Spin conditions in density-matrix bounds: hydrogen selenide (H₂Se) with H1–Se–H2 at 120°, (6e, 5o)

The model geometry is C2v, with these bond lengths in Å: each Se–H 1.47. Angle: H1–Se–H2 91°. From there the angle H1–Se–H2 is set to 120°. H is the Coulomb Hamiltonian of 6 electrons in the 5 natural orbitals of a CASSCF/cc-pVDZ solution, averaged equally over ³A₂ and ¹A₁, with 15 inner orbitals (8 a₁, 1 a₂, 3 b₁, 3 b₂) kept full. This finite model is defined by its integrals in double precision, and its lower bounds say nothing about the continuum.

Orbitals (C2v labels; main atomic weights):
1 (a₁): σ(Se–H); Se 4p 67%, H 1s 32%
2 (b₂): σ(Se–H); Se 4p 50%, H 1s 48%
3 (b₁): Se 4pπ
4 (b₂): σ*(Se–H); H 1s 43%, Se 4p 40%, non-valence 17%
5 (a₁): σ*(Se–H); H 1s 57%, Se 4p 26%

The determinant Φ with occupations |22110⟩ and unpaired spins up lies at −2400.7197 hartree. E is H's lowest triplet eigenvalue, in millihartree (mEh) from there, and −E will be called the correlation energy. How much does each way of imposing the spin tighten the lower bound, and can the bounds order the triplet and the singlet of this H?

Energy bounds are rounded outwards (lower ones down, upper ones up), unless marked ≈. The gaps and percentages that follow come from the printed numbers, and are rounded up where marked ≤.

⟨H⟩ is linear in the one- and two-electron density matrices (the moments), so its minimum under conditions that every state obeys is a lower bound, here certified in interval arithmetic. The minimizing moments are called the optimum. With annihilators a, occupations n = a†a and their total N, ⟨B†B⟩ ≥ 0 for any linear combination B of monomials aa (D), a†a† (Q) or a†a (G). For aaa (T1) or a†aa (T2), the three-electron terms cancel in ⟨B†B + BB†⟩ ≥ 0. T2′ is ⟨B†B + CC†⟩ ≥ 0, where C is of type a†aa and B adds single annihilators to it.

Full CI (12 ³A₂ functions) gives a state Ψ with the leading weights |22110⟩ 0.964, |21102⟩ 0.010, |12111⟩ 0.0098, |20112⟩ 0.0066, |02112⟩ 0.0045, |11121⟩ 0.0043 and occupations 1.976, 1.972, 1.000, 0.995, 0.057. Ψ proves E ≤ −26.383 and is numerically exact, so a lower bound's gap to that is its own slack. The lowest singlet (¹A₁, led by |22200⟩ 0.972, |11211⟩ 0.0097) is at most −255.786 and the lowest quintet (⁵A₂, led by |12111⟩ 0.971, |11121⟩ 0.029) is at most 293.1.

With only ⟨X(N − 6)⟩ = 0, for X = 1 or a†a, every spin is admitted, so the singlet caps the bound at −255.786. ⟨X(S_z − 1)⟩ = 0 admits every S ≥ 1. ⟨S²⟩ = 2 on spin-averaged moments admits mixtures, such as 2/3 singlet and 1/3 quintet (2/3×0 + 1/3×6 = 2). Those trial states give 2/3×(−255.786) + 1/3×293.1 ≈ −72.8, which is below E and caps that bound. One can also fix ⟨S²⟩ together with any S_z of the triplet. In the top component, S_z = 1, which is Ψ's and has 4 ↑ and 2 ↓ electrons, ⟨S₋S₊⟩ = 2 − 1×2 = 0, so ⟨XS₊⟩ = 0 as well.

Lower bounds on E, with gaps over the correlation energy:
imposed | moments | DQG | DQG+T1 | DQG+T1+T2′ | seconds | ⟨S²⟩ at DQG
no spin | 70 | −258 (878%) | −256 (870%) | −256 (870%) | 0.07/0.07/0.2 | 0.00
S², averaged | 70 | −83.2 (215%) | −75.9 (188%) | −73.8 (180%) | 0.04/0.07/0.2 | 2.00
S_z = 1 alone | 153 | −26.432 (0.19%) | −26.384 (≤ 0.0038%) | −26.384 (≤ 0.0038%) | 0.1/0.2/0.4 | 2.00
S², S_z = 0 | 153 | −83.2 (215%) | −75.9 (188%) | −73.8 (180%) | 0.07/0.09/0.3 | 2.00
S², S_z = 1, S₊ | 153 | −26.429 (0.17%) | −26.384 (≤ 0.0038%) | −26.384 (≤ 0.0038%) | 0.07/0.1/0.5 | 2.00

The top component closes 99.9% of the averaged DQG gap. In a true triplet, the projection theorem gives that component's n↑, n↓ = n/2 ± 1/2 ⟨s·S⟩ for an orbital with occupation n and spin s. At the DQG optima (uncertified):
orbital | n↑, n↓ in Ψ | top component | averaged n | averaged ⟨s·S⟩ | implied n↑, n↓
1 | 0.993, 0.983 | 0.993, 0.983 | 1.670 | 0.454 | 1.062, 0.608
2 | 0.991, 0.981 | 0.991, 0.981 | 1.965 | 0.005 | 0.985, 0.980
3 | 0.999, 0.001 | 0.999, 0.001 | 1.625 | 0.550 | 1.088, 0.538
4 | 0.984, 0.010 | 0.984, 0.011 | 0.381 | 0.508 | 0.445, −0.064
5 | 0.033, 0.024 | 0.033, 0.024 | 0.358 | 0.483 | 0.421, −0.063
No triplet has n₁↑ = 1.062, n₃↑ = 1.088, n₄↓ = −0.064 or n₅↓ = −0.063.

Even in the top component, the DQG optimum violates T1, for example on orbitals 2 [σ(Se–H)] and 3 [Se 4pπ]. For B = a₃↓a₃↑a₂↓ (braces are anticommutators), {B†, B} = n₂↓n₃↑n₃↓ + (1−n₂↓)(1−n₃↑)(1−n₃↓) = 1 − n₂↓ − n₃↑ − n₃↓ + n₂↓n₃↑ + n₂↓n₃↓ + n₃↑n₃↓ has the rounded mean 0.0000 in Ψ, but −0.0002 in that optimum. Alone, this inequality gives E ≥ −26.424, closing 11% of the gap.

With averaged moments, the DQG optimum violates T1, for example on orbitals 2 [σ(Se–H)] and 4, 5 [σ*(Se–H)]. Take B₁ = a₅↓a₅↑a₂↑ and B₂ = a₄↓a₄↑a₂↑.
rounded mean of | averaged Ψ | DQG
{B₁†, B₁} = n₂↑n₅↑n₅↓ + (1−n₂↑)(1−n₅↑)(1−n₅↓) = 1 − n₂↑ − n₅↑ − n₅↓ + n₂↑n₅↑ + n₂↑n₅↓ + n₅↑n₅↓ | 0.010 | 0.000
{B₂†, B₂} = n₂↑n₄↑n₄↓ + (1−n₂↑)(1−n₄↑)(1−n₄↓) | 0.007 | 0.000
{B₁†, B₂} = [n₂↑ + (1−n₂↑)]a†₅↑a†₅↓a₄↓a₄↑ = a†₅↑a†₅↓a₄↓a₄↑ | 0.001 | 0.010
In the last column B₁ has a mean square of about zero, which by Cauchy–Schwarz leaves no room for such a cross term. For B = B₁ − B₂, ⟨B†B + BB†⟩ = 0.000 + 0.000 − 2×0.010 = −0.020, against 0.015 in the averaged Ψ.

With averaged moments, the DQG optimum violates T2, for example on orbitals 2 [σ(Se–H)], 3 [Se 4pπ] and 5 [σ*(Se–H)]. Take B₁ = a†₃↓a₅↓a₂↑ and B₂ = a†₃↑a₅↑a₂↑.
rounded mean of | averaged Ψ | DQG
{B₁†, B₁} = n₂↑(1−n₃↓)n₅↓ + (1−n₂↑)n₃↓(1−n₅↓) = n₃↓ − n₂↑n₃↓ + n₂↑n₅↓ − n₃↓n₅↓ | 0.008 | 0.054
{B₂†, B₂} = n₂↑(1−n₃↑)n₅↑ + (1−n₂↑)n₃↑(1−n₅↑) | 0.006 | 0.049
{B₁†, B₂} = −[n₂↑ + (1−n₂↑)]a†₃↑a†₅↓a₅↑a₃↓ = −a†₃↑a†₅↓a₅↑a₃↓ | −0.002 | −0.059
In the last column the cross term's size exceeds the Cauchy–Schwarz limit √(0.054×0.049) = 0.051. For B = B₁ + B₂, ⟨B†B + BB†⟩ = 0.054 + 0.049 − 2×0.059 = −0.015, against 0.010 in the averaged Ψ.

The singlet is bounded with averaged moments and ⟨S²⟩ = 0. With the top component's bounds and the two trial energies, that encloses its height above the triplet.
conditions | singlet ≥ | at least | at most
DQG | −257.084 | −257.084 − (−26.383) = −230.701 | −255.786 − (−26.429) = −229.357
DQG+T1 | −255.946 | −255.946 − (−26.383) = −229.563 | −255.786 − (−26.384) = −229.402
DQG+T1+T2′ | −255.788 | −255.788 − (−26.383) = −229.405 | −255.786 − (−26.384) = −229.402
DQG proves that the singlet is the lower of the two in these orbitals, and the last rung pins the splitting to a width of 0.003, or 0.0013% of the trial energies' difference.